Exactly solvable pieces for the SU(3) Heisenberg model on a modulated pyrochlore lattice, J = (1, 2/3)

SU(3) spins, each with three colours, sit on an infinite pyrochlore lattice with a periodic pattern of couplings. Its 3D cell has four sites (A1 to A4), and A3(1,0,0) is A3 shifted by (1,0,0) cells. Each cell's twelve bonds form two symmetry classes:
class 1, J₁ = 1: A1–A3, A1–A3(1,0,0), A2–A4, A2–A4(0,1,1) (making chains)
class 2, J₂ = 2/3: A1–A2, A1–A2(0,0,−1), A1–A4, A1–A4(0,1,0), A2–A3, A2–A3(1,0,1), A3–A4, A3–A4(−1,1,0) (making a connected net)
H = Σ J Pᵢⱼ counts each bond once, and Pᵢⱼ swaps two sites' colours. Bound the ground-state energy per site, e.

Decimal bounds are rounded outwards (lower ones down, upper ones up). Gaps and percentages come from the printed numbers.

Let pₖ be the mean of ⟨P⟩ over class k. The classes have 1 and 2 bonds per site, so e = p₁ + (4/3)p₂. An operator inequality on a small piece, averaged over its symmetry copies, constrains p₁ and p₂ in any state. Minimizing e under such constraints gives a lower bound. A piece's sites are numbered as listed. The sum C of all swaps within a set equals Σ (column − row) over the boxes of its Young diagram, which has at most three rows, and subsets' diagrams combine by the Littlewood–Richardson rule. Diagrams are given by row lengths, in the order of the C terms.

Single bonds allow −1 ≤ p₁, p₂ ≤ 1, so e ≥ −7/3, with the optimum p = (−1, −1).

Stars.
(a) On the four-arm star {A1, A2, A3, A4, A3(1,0,0)}, P₁₂+P₁₃+P₁₄+P₁₅ = C(1…5) − C(2…5) has minimum −2, at [2,2,1] [2,2] (C = −2, 0) and [3,1,1] [3,1] (C = 0, 2), and next −1, at [4,1] [4] (C = 5, 6). Its bonds 1–3, 1–5 (class 1) and 1–2, 1–4 (class 2) give 2p₁ + 2p₂ ≥ −2, which the last optimum's −4 violates.
(b) On the six-arm star {A1, A2, A3, A4, A2(0,0,−1), A3(1,0,0), A4(0,1,0)}, P₁₂+P₁₃+P₁₄+P₁₅+P₁₆+P₁₇ = C(1…7) − C(2…7) has minimum −2, at [3,3,1] [3,3] (C = 1, 3), [4,2,1] [4,2] (C = 3, 5) and [5,1,1] [5,1] (C = 7, 9), and next −1. Its bonds 1–3, 1–6 (class 1) and 1–2, 1–4, 1–5, 1–7 (class 2) give 2p₁ + 4p₂ ≥ −2, which the last optimum's −6 violates.
By (a) and (b), e = (1/3)(2p₁ + 2p₂) + (1/6)(2p₁ + 4p₂) ≥ −2/3 − 1/3 = −1, now at p = (−1, 0).

Simplices.
(c) On the tetrahedron {A1, A2, A3, A4}, P₁₂+P₁₃+P₁₄+P₂₃+P₂₄+P₃₄ = C(1…4) has minimum −2, at [2,1,1], and next 0, at [2,2]. Its bonds 1–3, 2–4 (class 1) and 1–2, 1–4, 2–3, 3–4 (class 2) give 2p₁ + 4p₂ ≥ −2, which the last optimum's −2 just meets.
They gain nothing, as p = (−1, 0) still satisfies the one inequality kept for these pieces.

Complete multipartite pieces gain nothing, as p = (−1, 0) still satisfies both inequalities kept for these pieces: 2p₁ + 2p₂ ≥ −2, from equal weights on the square {A1, A2, A3, A4} (opposite corners first); and 4p₂ ≥ −2, from equal weights on the square {A1, A3, A2, A4} (opposite corners first).

Pieces with weighted inner bonds.
(d) On the 5-site piece {A1, A3(1,0,0), A2, A3, A4}, 3(P₁₂+P₁₃+P₁₄+P₁₅) + 2(P₃₄+P₃₅+P₄₅) = 3C(1…5) − 3C(2…5) + 2C(3…5) has minimum −6, at [2,2,1] [2,1,1] [1³] (C = −2, −2, −3), [2,2,1] [2,2] [2,1] (C = −2, 0, 0) and [3,1,1] [3,1] [2,1] (C = 0, 2, 0), and next 0. Its bonds 1–2, 1–4, 3–5 (class 1) and 1–3, 1–5, 3–4, 4–5 (class 2), counted with their weights, give 8p₁ + 10p₂ ≥ −6, which the last optimum's −8 violates.
(e) On the 7-site piece {A1, A2, A3, A4, A2(0,0,−1), A3(1,0,0), A4(0,1,0)}, 3(P₁₂+P₁₃+P₁₄+P₁₅+P₁₆+P₁₇) + P₂₃+P₂₄+P₃₄+P₅₆+P₅₇+P₆₇ = 3C(1…7) − 3C(2…7) + C(5…7) + C(2…4) has minimum −6, at [3,2,2] [3,2,1] [2,1] [1³] (C = −1, 0, 0, −3), [3,3,1] [3,3] [2,1] [2,1] (C = 1, 3, 0, 0) and [4,2,1] [4,2] [2,1] [2,1] (C = 3, 5, 0, 0), up to swapping like groups of sites, and next −3. Its four class-1 and eight class-2 bonds, counted with their weights, give 8p₁ + 16p₂ ≥ −6, which the last optimum's −8 violates.
By (d) and (e), e = (1/9)(8p₁ + 10p₂) + (1/72)(8p₁ + 16p₂) ≥ −2/3 − 1/12 = −3/4, now at p = (−3/4, 0).

Trial states give upper bounds.
A group of n sites, antisymmetrized in n colours, has P = −1 inside. Between groups of n and m sites with s colours in common, ⟨P⟩ = s/(nm).
Colour {A1, A3(1,0,0)} with 1,2, {A2, A4} with 1,3, {A3, A1(−1,0,0)} with 2,3, {A2(0,0,1), A4(0,0,1)} with 1,2, {A3(0,0,1), A1(−1,0,1)} with 1,3 and {A2(0,0,2), A4(0,0,2)} with 2,3, and repeat by (2,−1,−1), (1,0,1) and (0,1,0). Then p₁ = (6 × (−1) + 6 × 1/4)/12 = −3/8 and p₂ = 1/4, so e ≤ −1/24 < −0.0416.
Colour {A1, A2(0,0,−1), A3(1,0,0)} with 1,2,3, {A2, A1(0,0,1), A4(0,1,1)} with 1,2,3, {A4, A1(0,−1,0), A3(1,−1,0)} with 1,2,3 and {A2(0,0,1), A3(0,0,1), A4(0,0,1)} with 1,2,3, and repeat by (1,0,0), (1,−1,1) and (0,1,2). Then p₁ = (4 × (−1) + 8 × 1/3)/12 = −1/9 and p₂ = (8 × (−1) + 16 × 1/3)/24 = −1/9, so e ≤ −7/27 < −0.2592.
Random colours have e = 7/9, and the second state gains 28/27 on that.

Each row keeps the pieces above it, except in the last column. Gaps run from the exact fractions above to the −7/27 of the second state, relative to that gain.
pieces added | inequalities kept for these pieces (the strongest for each left side) | e ≥ | gap | e ≥ from these and single bonds
single bonds | 4 | −2.3334 | 200% | −2.3334
stars | 6 | −1.0000 | 71% | −1.0000
simplices | 1 | −1.0000 | 71% | −1.0000
complete multipartite pieces | 2 | −1.0000 | 71% | −1.1667
pieces with weighted inner bonds | 28 | −0.7500 | 47% | −0.7500
The last column also rests on:
  for simplices, e = (1/3)p₁ + (1/3)(2p₁ + 4p₂) ≥ −1/3 − 2/3 = −1
  for complete multipartite pieces, e = (1/2)(2p₁ + 2p₂) + (1/12)(4p₂) ≥ −1 − 1/6 = −7/6
Of the inequalities kept in all rows together, 30 aren't printed above, as no bound in the table needs them.

So −0.7500 ≤ e ≤ −0.2592. The second state leaves slack 4 in (d) and 10/3 in (e). Multiplied by 1/9 and 1/72, that is 91% and 9% of the gap of 53/108. With e ≤ −7/27, single bonds and the lettered inequalities force p₁ ≤ 0.723; −0.737 ≤ p₂ ≤ 0.556.

Varying J₂ alone also uses:
  4p₂ ≥ −2, from equal weights on the four-arm star {A1, A2, A4, A2(0,0,−1), A4(0,1,0)}
The bound is then a broken line:
J₂ | optimal p | e ≥
0 to 5/8 | (−1, 1/5) | −1 + (2/5)J₂
5/8 to 1 | (−3/4, 0) | −3/4
1 to 2 | (1/4, −1/2) | 1/4 − J₂